57 particles with the inverse-cube repulsion 1/r³ in a periodic 2D cell

57 identical classical particles lie in a periodic cell of area 57, which is a 60° rhombus. They and their images interact by v(r) = 1/r³. Enclose e₀, the least value of the energy per particle e.

Bounds, including the one on the difference from the infinite crystal, are rounded outwards (lower ones down, upper ones up). Gaps come from the printed bounds.

The edges are 8.113, 8.113, and the wave exp(2πik·x) with indices (n₁ n₂) has k² = q/49.363, where q = n₁² + n₂² − n₁n₂. Take Ewald's split v = s + w with s = ∫ exp(−τr²) τ^(1/2) dτ/Γ(3/2) over τ > π, and let a hat denote the Fourier transform. Then e = b + ½ Σ s(r) + ½ Σ m ŵ(k). The first sum is over a particle's partners and images, averaged over particles, and the second over k ≠ 0, with m = |Σ exp(2πik·x)|²/3249. The constant is b = [ŵ(0) − w(0)]/2 = 4.1887902. Both sums are nonnegative, so e₀ ≥ 4.188.

A Bravais lattice fits if its reciprocal basis has integer indices with determinant ±57. The best found are:
basis | q | first three r (partners) | ½ Σ s | ½ Σ m ŵ | e, at most
(1 8) (8 7) | 57, 57 | 1.075 (6), 1.861 (6), 2.149 (6) | 0.1552408 | 0.1023416 | 4.4463726
(5 8) (4 −5) | 49, 61 | 0.996 (2), 1.112 (2), 1.13 (2) | 0.1707 | 0.1103 | 4.4698
(1 7) (9 6) | 43, 63 | 0.933 (2), 1.13 (2), 1.216 (2) | 0.2185 | 0.1345 | 4.5418
(5 −2) (6 9) | 39, 63 | 0.889 (2), 1.13 (2), 1.373 (2) | 0.284 | 0.167 | 4.640
None of 304 numerical descents beats the first.

Following Delsarte and Yudin, move a function g(x) = Σ g_k cos(2πk·x)/57 from the first sum to the second. Both stay nonnegative if g lies below s summed over images and g_k ≥ −ŵ(k), and the bound rises by [g₀ − g(0)]/2. Linear programs find g, and Taylor bounds on boxes prove the inequality. Gaps are relative to the 0.258 between b and the upper bound. Unused waves have g_k = 0, so their ½ Σ m ŵ is dropped, which is listed for the best trial on the same scale. The relaxed (dual) optimum can give an unused wave an impossible m ≤ −0.002, and the first with k² < 5.5 is named.
q up to | waves | lower bound | gap | dropped | violated | seconds
16 | 60 | 4.216 | 89% | 40% | m(5 3) = −0.22 | 0.09
31 | 120 | 4.311 | 52% | 40% | m(6 6) = −0.26 | 0.1
52 | 198 | 4.339 | 42% | 40% | m(9 8) = −0.064 | 0.1
109 | 396 | 4.44494 | 0.56% | under 0.1% | m(11 10) = −0.0083 | 1.1 (second of two passes)
163 | 594 | 4.4463397 | 0.013% | under 0.1% | – | 1.5 (second of two passes)
247 | 912 | 4.4463702 | 0.00093% | under 0.1% | – | 0.3
So 4.4463702 ≤ e₀ ≤ 4.4463726. The smallest gaps also reflect the solver's tolerance, which tightens from row to row.

Some waves of the best certificate, with m averaged over those related by symmetry (uncertified; 0 means zero within the solvers' tolerance):
indices | number | q | k | ŵ | ŵ + g_k | m, relaxed | m, trial
(1 1) | 6 | 1 | 0.142 | 7.74 | 8.47 | 0 | 0
(2 1) | 6 | 3 | 0.247 | 5.16 | 5.77 | 0 | 0
(2 2) | 6 | 4 | 0.285 | 4.40 | 4.95 | 0 | 0
(6 5) | 12 | 31 | 0.792 | 0.277 | 0.203 | 0 | 0
(6 6) | 6 | 36 | 0.854 | 0.182 | 0.0992 | 0 | 0
(7 4) | 12 | 37 | 0.866 | 0.168 | 0.0791 | 0 | 0
(7 5) | 12 | 39 | 0.889 | 0.142 | 0.0588 | 0 | 0
(7 6) | 12 | 43 | 0.933 | 0.103 | 0.0286 | 0 | 0
(8 4) | 6 | 48 | 0.986 | 0.0689 | 0.0018 | 0 | 0
(7 7) | 6 | 49 | 0.996 | 0.0636 | 0.0036 | 0 | 0
(8 5) | 12 | 49 | 0.996 | 0.0636 | 0.00042 | 0 | 0
(8 6) | 12 | 52 | 1.026 | 0.0503 | 4.6×10⁻⁶ | 0 | 0
(8 7) | 12 | 57 | 1.075 | 0.0341 | 0 | 0.50 | 0.50
(9 5) | 12 | 61 | 1.112 | 0.0251 | 4.5×10⁻⁶ | 0 | 0
(9 6) | 12 | 63 | 1.130 | 0.0215 | 2.8×10⁻⁵ | 0 | 0
(8 8) | 6 | 64 | 1.139 | 0.0200 | 5.6×10⁻⁵ | 0 | 0
(9 7) | 12 | 67 | 1.165 | 0.0159 | 0.00069 | 0 | 0
(9 8) | 12 | 73 | 1.216 | 0.0101 | 0.0041 | 0 | 0
(10 5) | 6 | 75 | 1.233 | 0.00874 | 0.010 | 0 | 0
(10 6) | 12 | 76 | 1.241 | 0.00811 | 0.011 | 0 | 0

The infinite triangular crystal has e = 4.4463726. The trial matches that, and nothing in this cell is more than 2.4×10⁻⁶ lower.